Ground state of 6 logarithmic charges on the half-line x > −4 beside 2 fixed charges

6 classical unit charges move on the half-line x > −4, with the pair energy −ln|x − x′|. Each also has the energy U(x) = x − 3 ln|x + 4| − ln|x|, from a uniform field, a charge 3 fixed at −4 and a charge 1 fixed at 0. Find the lowest energy E₀, and how many charges lie on each side of 0.

Bounds, including the cost of any other n, are rounded outwards (lower ones down, upper ones up). Gaps come from the printed bounds.

With the order fixed, and the number n of charges left of 0, every term is convex, so the energy lies above its tangent plane and a stationary point is that sector's minimum. Following Stieltjes, let y = Π(x − x_i). The force on x_i from the other mobile charges is y″/(2y′), and must equal U′ = 1 − 3/(x + 4) − 1/x. So (x² + 4x)y″ + (−2x² + 8)y′ vanishes at all 6 zeros of y, and is a multiple of y. The leading power fixes the factor as −12x + λ, with λ still free.

Moving −12xy to the left leaves a tridiagonal eigenvalue problem for λ:
1 ↦ 12x
x ↦ 10x² + 8
x² ↦ 8x³ + 2x² + 24x
x³ ↦ 6x⁴ + 6x³ + 48x²
x⁴ ↦ 4x⁵ + 12x⁴ + 80x³
x⁵ ↦ 2x⁶ + 20x⁵ + 120x⁴
x⁶ ↦ 30x⁶ + 168x⁵
The leading minors of λ minus this matrix, by the three-term recursion, are
λ
λ² − 96
λ³ − 2λ² − 336λ + 192
λ⁴ − 8λ³ − 708λ² + 2208λ + 35712
λ⁵ − 20λ⁴ − 1092λ³ + 11664λ² + 170496λ − 520704
λ⁶ − 40λ⁵ − 1172λ⁴ + 37344λ³ + 277056λ² − 4990464λ − 6727680
λ⁷ − 70λ⁶ − 308λ⁵ + 79224λ⁴ − 476352λ³ − 17221248λ² + 85699584λ + 376786944

The last has 7 real roots. Each gives a y with a different n, as isolating its zeros in interval arithmetic shows, so every sector is covered. Σx and E use the unrounded zeros.
λ | Σx | zeros | n | E, at least
−28.576 | 29.288 | 0.465, 1.484, 2.997, 5.034, 7.743, 11.565 | 0 | −36.5236
−14.78 | 22.39 | −2.638, 0.765, 2.228, 4.26, 6.973, 10.802 | 1 | −41.5841
−2.904 | 16.452 | −2.931, −1.809, 1.409, 3.481, 6.225, 10.077 | 2 | −43.827142
8.105 | 10.947 | −3.095, −2.2, −1.094, 2.583, 5.426, 9.328 | 3 | −43.7106
20.52 | 4.74 | −3.223, −2.475, −1.58, −0.637, 4.302, 8.353 | 4 | −41.2329
35.279 | −2.639 | −3.332, −2.697, −1.945, −1.134, −0.402, 6.87 | 5 | −36.0065
52.356 | −11.178 | −3.423, −2.879, −2.234, −1.528, −0.836, −0.277 | 6 | −27.5088
Each sector attains its E, so −43.827142 ≤ E₀ ≤ −43.827141, with n = 2. Any other n costs at least 0.11 more. For n = 2, y ≈ x⁶ − 16.45x⁵ + 52.20x⁴ + 199.4x³ − 743.9x² − 592.1x + 1631.

Cluster bounds, for comparison. Averaging over all subsets of m charges, E is 30/(m(m − 1)) times the mean energy of a subset in the weaker field tU, with t = (m − 1)/5. The same equation gives a subset's minimum. The last column is the gap per pair, relative to the unit coupling.
m | t | best positions | minimum | factor | lower bound | gap
2 | 1/5 | −2.472, 6.472 | −3.60908 | 15 | −54.137 | 69%
3 | 2/5 | −2.587, 2.33, 8.403 | −9.75586 | 5 | −48.780 | 33%
4 | 3/5 | −2.941, −1.4, 3.338, 8.457 | −18.51152 | 5/2 | −46.279 | 16%
5 | 4/5 | −2.936, −1.649, 2.027, 5.049, 9.411 | −30.05316 | 3/2 | −45.080 | 8.4%